Error bounds on the dipole moment μ_z of SeBr

SeBr has a bond of 2.29 Å, with z pointing from Se to Br. Ĥ is the Coulomb Hamiltonian of 9 electrons (60 more are frozen) in 8 orbitals: 15σ² 7π⁴ 8π³ of Hartree–Fock (ROHF) in cc-pVTZ, and the 3 virtual combinations with the largest summed exchange integrals with them. Its rounded integrals define a finite-basis problem, not the continuum one. Energies are in mEh, with totals counted from E(ROHF) = −4972.346 Eh. The spin-averaged Fock levels are 15σ −496 (56% on Br), 7π −474/−459, 8π −355/−216, 16σ 253 (57% on Se) and 3δ 923/925. Percentages are uncertified weights of orbitals on atoms and, below, of vectors in excitations i → a of the ROHF determinant (only the largest are listed).

ψ is the lowest of 588 ²B₂ states (in C₂v), and A is the dipole moment μ_z, Σqz over all charges q, about the centre of nuclear charge (in D). Operators are projected on these states. Enclose ⟨A⟩ in ψ from the means E, a and standard deviations σ, Δ of Ĥ, A in trial states φ: Ritz vectors in the Hartree–Fock determinant's Krylov spaces. A sharp floor under the second level may be used. Bounds are rounded outwards. Widths are taken from the printed bounds; other table entries, intermediate steps and diagnostics use unrounded values.

As an exception, ratios quoted in the text come from the printed numbers. Bounds on sin θ are rounded up, and the worst-case cos θ down.

The one-electron matrix of A has the rounded eigenvalues −5.37, −5.35, −5.31, −5.26, −5.23, 4.3, 5.57, 5.59, and the frozen electrons add 3.87. Filling the unrounded ones from either end with 5 up spins and 4 down spins gives A₋ = −44 ≤ A ≤ A₊ = 19.1. Shell by shell, ROHF gives 3.875 (frozen electrons) − 2×0.385 (15σ) − 4×3.530 (7π) + 3×3.403 (8π) ≈ −0.8. The determinant's Δ² = 2×4.78² (15σ → 16σ) + 2.46² (7π → 8π) ≈ 7.19², and its σ² = 251² is 52% 7π² → 3δ², 19% 7π 8π → 3δ² and 14% 15σ² → 16σ². The second ²B₂ level (90% 7π → 8π), rounded down, is β = 146. A verified Cholesky factorization of Ĥ − β plus a rank-one term proves that only ψ lies below it (this step needs the whole matrix, and is not timed below).

Write ψ = φ cos θ + χ sin θ, with χ ⊥ φ. Any admixture of levels above β adds to the spread of φ's energy, so (Temple, Eckart) tan θ ≤ σ/(β − E), which for Krylov 2 is 75.78/(146 + 31.6): at worst, sin θ = 0.3925 and cos θ = 0.9197. If B ⪰ 0 has mean b in φ, Cauchy–Schwarz gives ⟨B⟩ ≥ ⟨ψ|B|φ⟩²/b ≥ (b cos θ − Δ sin θ)²/b for a positive bracket (Weinhold). Here a = −0.80 and Δ = 6.766. For B = A + 44 the bracket is 43.20×0.9197 − 6.766×0.3925 = 37.08, so ⟨A⟩ ≥ −44 + 37.08²/43.20 ≈ −12.2. For B = 19.1 − A the bracket is 19.90×0.9197 − 6.766×0.3925 = 15.65, so ⟨A⟩ ≤ 19.1 − 15.65²/19.90 ≈ 6.8.

The same steps for each trial state, with the milliseconds taken to find it, give:
φ | dimension | ms | E | σ | a | Δ | sin θ ≤ | lower | upper
ROHF | 1 | <0.1 | 0.0 | 251 | −0.80 | 7.19 | 0.865 | −38.5 | 18.4
Krylov 2 | 2 | 1 | −31.6 | 75.8 | −0.80 | 6.77 | 0.393 | −12.2 | 6.8
Krylov 4 | 4 | 2 | −35.9 | 15.4 | −0.77 | 6.36 | 0.0846 | −2.2 | 0.5
Krylov 6 | 6 | 2 | −36.1 | 11.9 | −0.74 | 6.35 | 0.0653 | −1.8 | 0.2
Krylov 8 | 8 | 3 | −36.2 | 9.28 | −0.70 | 6.39 | 0.0509 | −1.5 | 0.0
Krylov 12 | 12 | 4 | −36.3 | 2.30 | −0.65 | 6.42 | 0.0127 | −0.83 | −0.48
Krylov 16 | 16 | 6 | −36.3 | 0.352 | −0.650 | 6.42 | 0.00194 | −0.675 | −0.624

The ROHF value, −0.8046, is first excluded by Krylov 16, and that proves that correlation in this space raises ⟨A⟩ by 0.129 to 0.181 D. ⟨A⟩ is negative, as Krylov 12 is the first to prove, so that the Br end is the negative one. The width at Krylov 16 is 33% of 0.155, the distance from ROHF's −0.805 to the uncertified true −0.650.

Diagonalization (uncertified) gives E₀ = −36.28 and ⟨A⟩ = −0.6499, and locates the slack. For some of the trial states, the table compares the bound on sin θ that an exact E₀ would allow with the true value, and then shows what the error χ is made of and how much it changes ⟨A⟩:
φ | E − E₀ | Eckart's √((E − E₀)/(β − E₀)) | true sin θ | χ | cosine of χ and (A − a)φ | linear term, sin 2θ ⟨χ, Aφ⟩ | ⟨A⟩ − a
Krylov 2 | 4.7 | 0.17 | 0.080 | 67% doubles | 0.13 | 0.14 | 0.15
Krylov 4 | 0.40 | 0.048 | 0.042 | 85% singles | 0.21 | 0.11 | 0.12
Krylov 6 | 0.19 | 0.032 | 0.029 | 90% singles | 0.24 | 0.087 | 0.092
Krylov 8 | 0.055 | 0.018 | 0.013 | 90% singles | 0.28 | 0.044 | 0.046
Krylov 12 | 0.0031 | 0.0042 | 0.0023 | 84% singles | 0.15 | 0.0045 | 0.0045

At Krylov 4, the bound on sin θ is 2.0 times the truth: it allows for an error only 182 above E₀, while the root-mean-square excitation is 370.

With Krylov 16's sin θ ≤ 0.00194, other observables are bounded too:
observable | range | ROHF | a | Δ | lower | upper
number of promoted electrons, the total occupation of the orbitals that ROHF leaves empty | [0, 6] | 0 | 0.0447 | 0.289 | 0.0436 | 0.0459
occupation of 16σ, the number of electrons in that orbital | [0, 2] | 0 | 0.0257 | 0.210 | 0.0249 | 0.0266

Varying Se–Br, with new orbitals, Krylov 16 gives:
Se–Br | β − E | σ | sin θ ≤ | range | a | Δ | lower | upper
2.29 Å | 182 | 0.352 | 0.00194 | [−44, 19.1] | −0.650 | 6.42 | −0.675 | −0.624
2.70 Å | 138 | 1.03 | 0.00751 | [−52.1, 22.8] | −1.85 | 6.79 | −1.96 | −1.74
3.10 Å | 106 | 1.53 | 0.0144 | [−59.5, 26.7] | −2.63 | 6.97 | −2.85 | −2.42
3.70 Å | 77 | 1.42 | 0.0185 | [−71, 33] | −2.99 | 7.16 | −3.28 | −2.71

So ⟨A⟩ falls at each step up to 3.10 Å.